The kinetic energy of F₂BH from energy bounds alone

F₂BH is planar (yz), with B–H in that order along the twofold axis z. It has B–F = 1.32 Å, B–H = 1.20 Å and ∠FBH = 121°. Ĥ is the Coulomb Hamiltonian of 10 electrons (14 more are frozen) in 9 orbitals: 5a₁² 1b₁² 1a₂² 4b₂² 6a₁² of Hartree–Fock (RHF) in cc-pVDZ, and the 4 virtual combinations closest to the STO-3G space. Its rounded integrals define a finite-basis problem, not the continuum one. Energies are in mEh, with totals counted from E(RHF) = −224.266 Eh. The Fock levels are 5a₁ −745 (70% on F), 1b₁ −715 (85% on F), 1a₂ −660 (100% on F), 4b₂ −653 (100% on F), 6a₁ −556 (44% on H), 2b₁ 236 (85% on B), 7a₁ 535 (61% on B), 5b₂ 651 (73% on B) and 8a₁ 708 (60% on B). Percentages are uncertified weights of orbitals on sets of like atoms and, below, of vectors in excitations i → a of the RHF determinant (only the largest are listed).

ψ is the lowest of 1380 ¹A₁ states (in C₂v), and A is the kinetic energy, ½Σp² over the 10 active electrons (in Eh). Operators are projected on these states. Enclose ⟨A⟩ in ψ from the concavity of the lowest energy of Ĥ + λA, using a sharp floor under the second level and these trial states, found anew at each λ in fixed orbitals: configuration interaction truncated by excitation rank. Bounds are rounded outwards. Widths are taken from the printed bounds; other table entries, intermediate steps and diagnostics use unrounded values.

As exceptions, the worked example's bounds on ⟨A⟩, its δ, each λ* and ratios quoted in the text come from the printed numbers. The Ritz bound U is rounded up, and Temple's L down.

Shell by shell, RHF gives 2×2.399 (5a₁) + 2×2.755 (1b₁) + 2×3.146 (1a₂) + 2×3.310 (4b₂) + 2×1.588 (6a₁) ≈ 26.40. A's spectrum lies between A₋ = 19.9 and A₊ = 36.3. With ψ as a trial state, the lowest ¹A₁ level of Ĥ + λ(A − 26.4) obeys E₀(λ) ≤ E₀(0) + λ(⟨A⟩ − 26.4). So ⟨A⟩ is enclosed by a Ritz bound U ≥ E₀(0) and Temple's L = E − σ²/(β − E) ≤ E₀(±λ), where E and σ are a trial state's mean energy and spread. β is the second level (at λ = 0, 89% 1b₁ → 2b₁) rounded down, and is proved by an untimed Cholesky factorization after lifting the lowest state. λ is in mEh per Eh.

CISDT (280 functions) has U = −28.11. At λ = 10, L = −29.761 − 27.918²/(562 + 29.761) ≈ −31.08, so ⟨A⟩ ≥ 26.4 + (−31.08 + 28.11)/10 ≈ 26.10. At λ = −10, L = −27.750 − 25.970²/(562 + 27.750) ≈ −28.90, so ⟨A⟩ ≤ 26.4 + (−28.11 + 28.90)/10 ≈ 26.48.
λ | E | σ | β | L | ⟨A⟩
−50 | −39.15 | 22.1 | 552 | −39.98 | ≤ 26.64
−20 | −28.67 | 24.9 | 561 | −29.73 | ≤ 26.49
−10 | −27.75 | 26.0 | 562 | −28.90 | ≤ 26.48
−5 | −27.77 | 26.5 | 562 | −28.96 | ≤ 26.57
−2 | −27.94 | 26.8 | 562 | −29.16 | ≤ 26.93
0 | −28.11 | 27.0 | 562 | −29.35 | –
2 | −28.34 | 27.2 | 562 | −29.60 | ≥ 25.65
5 | −28.78 | 27.5 | 562 | −30.06 | ≥ 26.01
10 | −29.76 | 27.9 | 562 | −31.08 | ≥ 26.10
20 | −32.69 | 28.8 | 562 | −34.09 | ≥ 26.10
50 | −49.02 | 31.0 | 556 | −50.62 | ≥ 25.94

Summed over excited states, the uncertified curvature −E₀″(0) is χ = 2×1.47²/591 (89% 1b₁ → 2b₁) + 2×0.650²/721 (65% 6a₁ → 7a₁) + 2×0.587²/891 (47% 4b₂ → 5b₂) + 2×0.961²/1084 (77% 5a₁ → 8a₁) + … ≈ 0.0128. If the uncertainty δ = U − L(0) = 1.24 and χ stayed constant, ±λ would give a width of 2δ/λ + χλ, which is least, 0.36, at λ* = √(2.48/0.0128) ≈ 14. Of the actual 0.38, rounding aside, about 55% comes from the errors of L, 34% from curvature and the rest from the error of U. Upper bounds E cannot replace L: doing so at λ = ±0.1 would claim [26.29871, 26.29999], and miss the true 26.29802.

For each trial space, trying round λ in a range set by λ*, the excitation gap and A's spread, and with the width in units of 0.101, the distance from RHF's 26.399 to the uncertified true 26.298:
trial | dimension | ms each | δ | λ* | best λ tried | lower | upper | width
RHF | 1 | <0.1 | 86 | 120 | ±100 | 24.4 | 28.6 | 42
CISD | 68 | 0.5 | 5.1 | 28 | ±20 | 25.91 | 26.70 | 7.8
CISDT | 280 | 4 | 1.2 | 14 | ±10 | 26.10 | 26.48 | 3.8
CISDTQ | 723 | 47 | 0.056 | 3.0 | ±2 | 26.257 | 26.340 | 0.82
CISDTQ5 | 1125 | 170 | 0.0022 | 0.59 | ±0.5 | 26.290 | 26.306 | 0.16
CISDTQ56 | 1334 | 300 | 5.2×10⁻⁵ | 0.090 | ±0.1 | 26.2968 | 26.2992 | 0.024

From CISDT to CISDTQ56, δ shrinks 23000-fold and the width 160-fold. The RHF value, 26.39888, is first excluded by CISDTQ, and CISDTQ56 proves that correlation in this space lowers ⟨A⟩ by 0.0996 to 0.1021 Eh. Of the uncertified shift, −0.101, changes of occupation (chiefly 1b₁ −0.006, 6a₁ −0.016, 2b₁ +0.012, 7a₁ +0.010 and 8a₁ +0.011) supply 0.017. The other −0.118 is off-diagonal, A_pq times the density matrix, with its largest terms from 1b₁–2b₁ (2×1.28×(−0.0436) ≈ −0.11) and 6a₁–7a₁ (2×0.599×0.0173 ≈ 0.021).

Varying B–F, with new orbitals but λ kept near its best value above, CISDTQ56 gives:
B–F | RHF value | β − U | δ | λ | lower | upper
1.10 Å | 26.72 | 791 | 0.00010 | ±0.1 | 26.6203 | 26.6237
1.32 Å | 26.4 | 590 | 5.2×10⁻⁵ | ±0.1 | 26.2968 | 26.2992
1.50 Å | 26.96 | 470 | 2.2×10⁻⁵ | ±0.05 | 26.8622 | 26.8638

So ⟨A⟩ is lower at 1.32 Å than at any other value shown.